Handy–Bessis bounds for the potential −4x⁶ + 30x⁴ − 25x² on −1 < x < 1

A particle is held in −1 < x < 1 by hard walls, where ψ = 0. It has H = p² + V, with V = −4x⁶ + 30x⁴ − 25x² and ħ = 2m = 1. V has local minima of −5.54 at x ≈ ±0.677; a local maximum of 0 at x = 0. Bound the lowest level, E₀.

Bounds, including derived ones, are rounded outwards (lower ones down, upper ones up). Widths and widening factors come from the printed numbers.

The lowest state has no node, so μₜ = ∫xᵗψ dx are the moments of a positive measure. For a test function h, (H − E)h = R with
  R = −h″ + (−4x⁶ + 30x⁴ − 25x² − E)h.
At E = E₀, ∫Rψ dx = −σh(−1) − σh(1), where σ = |ψ′| at x = 1. Taking h = xᵗ for even t gives
  −4μₜ₊₆ + 30μₜ₊₄ − 25μₜ₊₂ − Eμₜ − t(t − 1)μₜ₋₂ + 2σ = 0
With μ₀ = 1, in terms of E, μ₂, μ₄ and μ₆,
  σ = 0.5E + 12.5μ₂ − 15μ₄ + 2μ₆
  μ₈ = −0.5 + 0.25E + 6.25μ₂ − 0.25Eμ₂ − 13.75μ₄ + 8.5μ₆
  μ₁₀ = −3.75 + 2.125E + 50.125μ₂ − 1.875Eμ₂ − 110.625μ₄ − 0.25Eμ₄ + 58.5μ₆
  μ₁₂ = −25 + 14.625E + 343.125μ₂ − 12.5Eμ₂ − 758.75μ₄ − 1.875Eμ₄ + 386.625μ₆ − 0.25Eμ₆
  μ₁₄ = (−5250 + 3097E − 2E² + 72525μ₂ − 2675Eμ₂ + 2E²μ₂ − 160215μ₄ − 290Eμ₄ + 80674μ₆ − 128Eμ₆)/32

Their Hankel matrix must be positive, also when weighted by 1 − x². For instance,
  μ₄μ₈ − μ₆² = −0.5μ₄ + 0.25Eμ₄ + 6.25μ₂μ₄ − 0.25Eμ₂μ₄ − 13.75μ₄² + 8.5μ₄μ₆ − μ₆² ≥ 0
Where that fails, some h has R > 0 and is not negative at a wall, which the integral above forbids at E₀. At E = −3,
  h = −x² + 1.1
  h″ = −2
  R = 4x⁸ − 34.4x⁶ + 58x⁴ − 30.5x² + 5.3
R is positive for −1 < x < 1, with minimum 0.28 at x ≈ ±0.625. As h > 0 too, the local energy E + R/h exceeds E, and E₀ > −3 (Barta).
At E = 0.1,
  h = −x⁸ + 3.7x⁶ − 4.6x⁴ − 0.11x² + 2.011
  h″ = −56x⁶ + 111x⁴ − 55.2x² − 0.22
  R = 4x¹⁴ − 44.8x¹² + 154.4x¹⁰ − 229.96x⁸ + 159.286x⁶ − 47.46x⁴ + 4.936x² + 0.0189
R is positive for −1 < x < 1, with minimum 0.0078 at x ≈ ±0.533. Also h > 0, so E₀ > 0.1.
At E = 3,
  h = −x⁴ + 4x² − 2.8
  h″ = −12x² + 8
  R = 4x¹⁰ − 46x⁸ + 156.2x⁶ − 181x⁴ + 70x² + 0.4
R is positive for −1 < x < 1, with minimum 0.40 at x = 0. Here h(1) = 0.2, and h changes sign at x ≈ ±0.951. Kept only where h < 0, so that hR < 0, the test function is a trial state of energy below E, so E₀ < 3.
At E = 0.28,
  h = x⁸ − 4x⁶ + 5x⁴ + 0.2x² − 2.197
  h″ = 56x⁶ − 120x⁴ + 60x² + 0.4
  R = −4x¹⁴ + 46x¹² − 165x¹⁰ + 248.92x⁸ − 165.092x⁶ + 47.69x⁴ − 5.131x² + 0.21516
R is positive for −1 < x < 1, with minimum 0.023 at x ≈ ±0.715. Here h(1) = 0.003, and h changes sign just inside the walls, so E₀ < 0.28.
The table has the best bounds found as more moments are used, each with an exactly checked h. Diagonalization guides the search for E. The interval's width is relative to the first excitation energy, E₁ − E₀ ≈ 5.75.

moments up to | largest parity block | E₀ | width | seconds
x⁶ | 2 | ≥ −5.6 | — | 0.02
x⁸ | 3 | ≥ −2.2 | — | 0.03
x¹⁰ | 3 | [−1.4, 2.5] | 0.68 | 0.03
x¹² | 4 | [−0.5, 0.57] | 0.19 | 0.03
x¹⁴ | 4 | [0.12, 0.26] | 0.024 | 0.04
x¹⁶ | 5 | [0.166, 0.228] | 0.011 | 0.04
x²⁰ | 6 | [0.19095, 0.19150] | 9.6×10⁻⁵ | 0.08
x²⁴ | 7 | [0.191226, 0.191247] | 3.7×10⁻⁶ | 0.06
x²⁸ | 8 | [0.19123815, 0.19123849] | 5.9×10⁻⁸ | 0.08

With moments up to x¹⁴: leaving out the matrix weighted by 1 − x² widens the interval to [−2.2, 2.5], by a factor of 34.

Let E* be the lowest level for odd states. With test functions x h,
  R = −h″ − 2x⁻¹h′ + (−4x⁶ + 30x⁴ − 25x² − E)h
  −4μₜ₊₆ + 30μₜ₊₄ − 25μₜ₊₂ − Eμₜ − t(t + 1)μₜ₋₂ + 2σ = 0
  σ = 0.5E + 12.5μ₂ − 15μ₄ + 2μ₆
  μ₈ = −1.5 + 0.25E + 6.25μ₂ − 0.25Eμ₂ − 13.75μ₄ + 8.5μ₆
  μ₁₀ = −11.25 + 2.125E + 48.125μ₂ − 1.875Eμ₂ − 110.625μ₄ − 0.25Eμ₄ + 58.5μ₆
At E = 5.8,
  h = −x⁸ + 2.8x⁶ − 1.7x⁴ − 2.35x² + 2.251
  h′ = −8x⁷ + 16.8x⁵ − 6.8x³ − 4.7x
  h″ = −56x⁶ + 84x⁴ − 20.4x² − 4.7
  R = 4x¹⁴ − 41.2x¹² + 115.8x¹⁰ − 105.8x⁸ + 18.756x⁶ + 18.54x⁴ − 8.645x² + 1.0442
R is positive for −1 < x < 1, with minimum 0.019 at x ≈ ±0.529. Also h > 0, so E* > 5.8.
At E = 6.2,
  h = x⁸ − 2.9x⁶ + 1.85x⁴ + 2.12x² − 2.0694
  h′ = 8x⁷ − 17.4x⁵ + 7.4x³ + 4.24x
  h″ = 56x⁶ − 87x⁴ + 22.2x² + 4.24
  R = −4x¹⁴ + 41.6x¹² − 119.4x¹⁰ + 113.32x⁸ − 28.3924x⁶ − 4.752x⁴ + 1.591x² + 0.11028
R is positive for −1 < x < 1, with minimum 0.0082 at x ≈ ±0.617. Here h(1) = 0.0006, and h changes sign just inside the walls, so E* < 6.2.
Moments up to x²⁸ put E* in [5.94018822, 5.94018830], and E* − E₀ in [5.74894973, 5.74895015].